The order of the low levels of LiHeH₂⁵⁺ (line, R = 1.25 bohr)

Two electrons move in the continuum around fixed nuclei: He, H(1), Li and H(2) lie on a line in that order, with spacing R, where R = 1.25. In atomic units Ĥ = h₁ + h₂ + 1/r₁₂, with h = −∇²/2 − 2/r_He − 1/r_H(1) − 3/r_Li − 1/r_H(2). Energies omit the nuclear repulsion, 2/1.25 + 2·3/1.25 + 1/2.5 + 6/2.5 + 2/3.75 ≈ 9.733. The point group is C∞v, of whose rotations about the z axis only multiples of 45° are used to sort the states. Levels are numbered 1¹Σ⁺, 2¹Σ⁺, … in each sector. How much of their order can be proved?

Bounds are rounded outwards (lower ones down, upper ones up). Gaps come from the printed numbers.

The states of h below −1.16 are counted by the eigenvalues above 1 of its Birman–Schwinger kernel. Expanding that in 2024 Sturmians, with a bound on the rest, shows that eigenvalue number 29 is at most 0.978, so there are only 28: 10×σ + 5×π + 3×δ + φ. Gaussian orbitals |i⟩ approximate those, and 2×π + 4×σ more allow for correlation. Bounds on their residuals prove h ≥ Σ eᵢ|i⟩⟨i| − 1.16(1 − P), where P projects on all 36. These are the main ones used below, with their radius about the centre of charge, their mean inverse distance from each kind of centre (which shows where they sit) and their e:

orbital | √⟨r²⟩ | ⟨1/r_He⟩ | ⟨1/r_H(1)⟩ | ⟨1/r_Li⟩ | ⟨1/r_H(2)⟩ | e
1σ | 0.902 | 0.41 | 0.83 | 2.99 | 0.79 | −6.915
2σ | 1.55 | 1.56 | 1.21 | 0.60 | 0.35 | −4.534
3σ | 1.63 | 1.05 | 0.99 | 0.81 | 0.73 | −3.603
4σ | 1.95 | 0.52 | 0.63 | 1.00 | 1.05 | −3.114
1π | 1.5 | 0.44 | 0.71 | 0.88 | 0.56 | −3.110
2π | 2.1 | 0.61 | 0.63 | 0.55 | 0.44 | −2.357
5σ | 2.2 | 0.47 | 0.73 | 0.57 | 0.56 | −2.317

Without repulsion a configuration has its bare energy, the sum of its e. A state with an electron outside P is only known to lie above −6.915 − 1.16 = −8.075, a ceiling on every bound from these orbitals. Bazley's projection restores part of the repulsion: by Cauchy–Schwarz, 1/r₁₂ is at least the operator that is (Q r₁₂ Q)⁻¹ on a set Q of configurations and 0 elsewhere, so that replacement lowers every level. Here Q holds all 1296 products, and the true Ĥ in the same space gives upper bounds (42 s). Each gap is relative to the level's distance below the one-electron ion at −6.911.

level | leading configuration (uncertified) | its bare energy | lower | upper | gap
1¹Σ⁺ | (1σ)² 96% | −6.915 − 6.915 = −13.830 | −12.261 | −12.108 | 2.9%
1³Σ⁺ | 1σ 2σ 97% | −6.915 − 4.534 = −11.449 | −10.942 | −10.931 | 0.27%
2¹Σ⁺ | 1σ 2σ 94% | −6.915 − 4.534 = −11.449 | −10.908 | −10.886 | 0.55%
2³Σ⁺ | 1σ 3σ 95% | −6.915 − 3.603 = −10.518 | −9.839 | −9.816 | 0.79%
3¹Σ⁺ | 1σ 3σ 92% | −6.915 − 3.603 = −10.518 | −9.735 | −9.684 | 1.8%
3³Σ⁺ | 1σ 4σ 97% | −6.915 − 3.114 = −10.029 | −9.366 | −9.343 | 0.95%
1³Π | 1σ 1π 94% | −6.915 − 3.110 = −10.025 | −9.320 | −9.299 | 0.88%
1¹Π | 1σ 1π 88% | −6.915 − 3.110 = −10.025 | −9.261 | −9.223 | 1.6%
4¹Σ⁺ | 1σ 4σ 92% | −6.915 − 3.114 = −10.029 | −9.239 | −9.159 | 3.6%
2³Π | 1σ 2π 93% | −6.915 − 2.357 = −9.272 | −8.772 | −8.751 | 1.1%
2¹Π | 1σ 2π 87% | −6.915 − 2.357 = −9.272 | −8.748 | −8.715 | 1.8%
4³Σ⁺ | 1σ 5σ 90% | −6.915 − 2.317 = −9.232 | −8.740 | −8.721 | 1.0%
5¹Σ⁺ | 1σ 5σ 88% | −6.915 − 2.317 = −9.232 | −8.737 | −8.716 | 1.2%

The same calculation puts every other level at −8.395 or above, so exactly 5·1 + 2·2 + 4·3 + 2·6 = 33 states lie lower, counting each level's spin and spatial degeneracy. The proved order is 1¹Σ⁺ < 1³Σ⁺ < 2¹Σ⁺ < 2³Σ⁺ < 3¹Σ⁺ < 3³Σ⁺ < 1³Π < {1¹Π, 4¹Σ⁺} < 2³Π < {2¹Π, 4³Σ⁺, 5¹Σ⁺}, with overlapping enclosures in braces.

Separate Temple–Lehmann bounds with correlated Gaussians narrow 1¹Σ⁺ to [−12.1200643, −12.1200098], 1³Σ⁺ to [−10.931892, −10.931748], 2¹Σ⁺ to [−10.88888, −10.88841] and 1³Π to [−9.30326, −9.30209].

Where one configuration makes up at least half of both a triplet and a singlet of the same symmetry, the best of these enclosures test Hund's rule. The means are those of the pure configuration in each spin:

configuration | levels | ⟨r₁₂⟩ | ⟨1/r₁₂⟩ | singlet − triplet | lower level
1σ 2σ | 1³Σ⁺, 2¹Σ⁺ | 2.11, 2.06 | 0.542, 0.608 | [0.042868, 0.043482] | triplet
1σ 3σ | 2³Σ⁺, 3¹Σ⁺ | 1.79, 1.68 | 0.706, 0.856 | [0.081, 0.155] | triplet
1σ 4σ | 3³Σ⁺, 4¹Σ⁺ | 1.69, 1.64 | 0.697, 0.907 | [0.104, 0.207] | triplet
1σ 1π | 1³Π, 1¹Π | 1.54, 1.42 | 0.775, 0.918 | [0.04109, 0.08026] | triplet
1σ 2π | 2³Π, 2¹Π | 2.26, 2.24 | 0.528, 0.560 | [0.003, 0.057] | triplet
1σ 5σ | 4³Σ⁺, 5¹Σ⁺ | 2.15, 2.15 | 0.553, 0.572 | [−0.016, 0.024] | undecided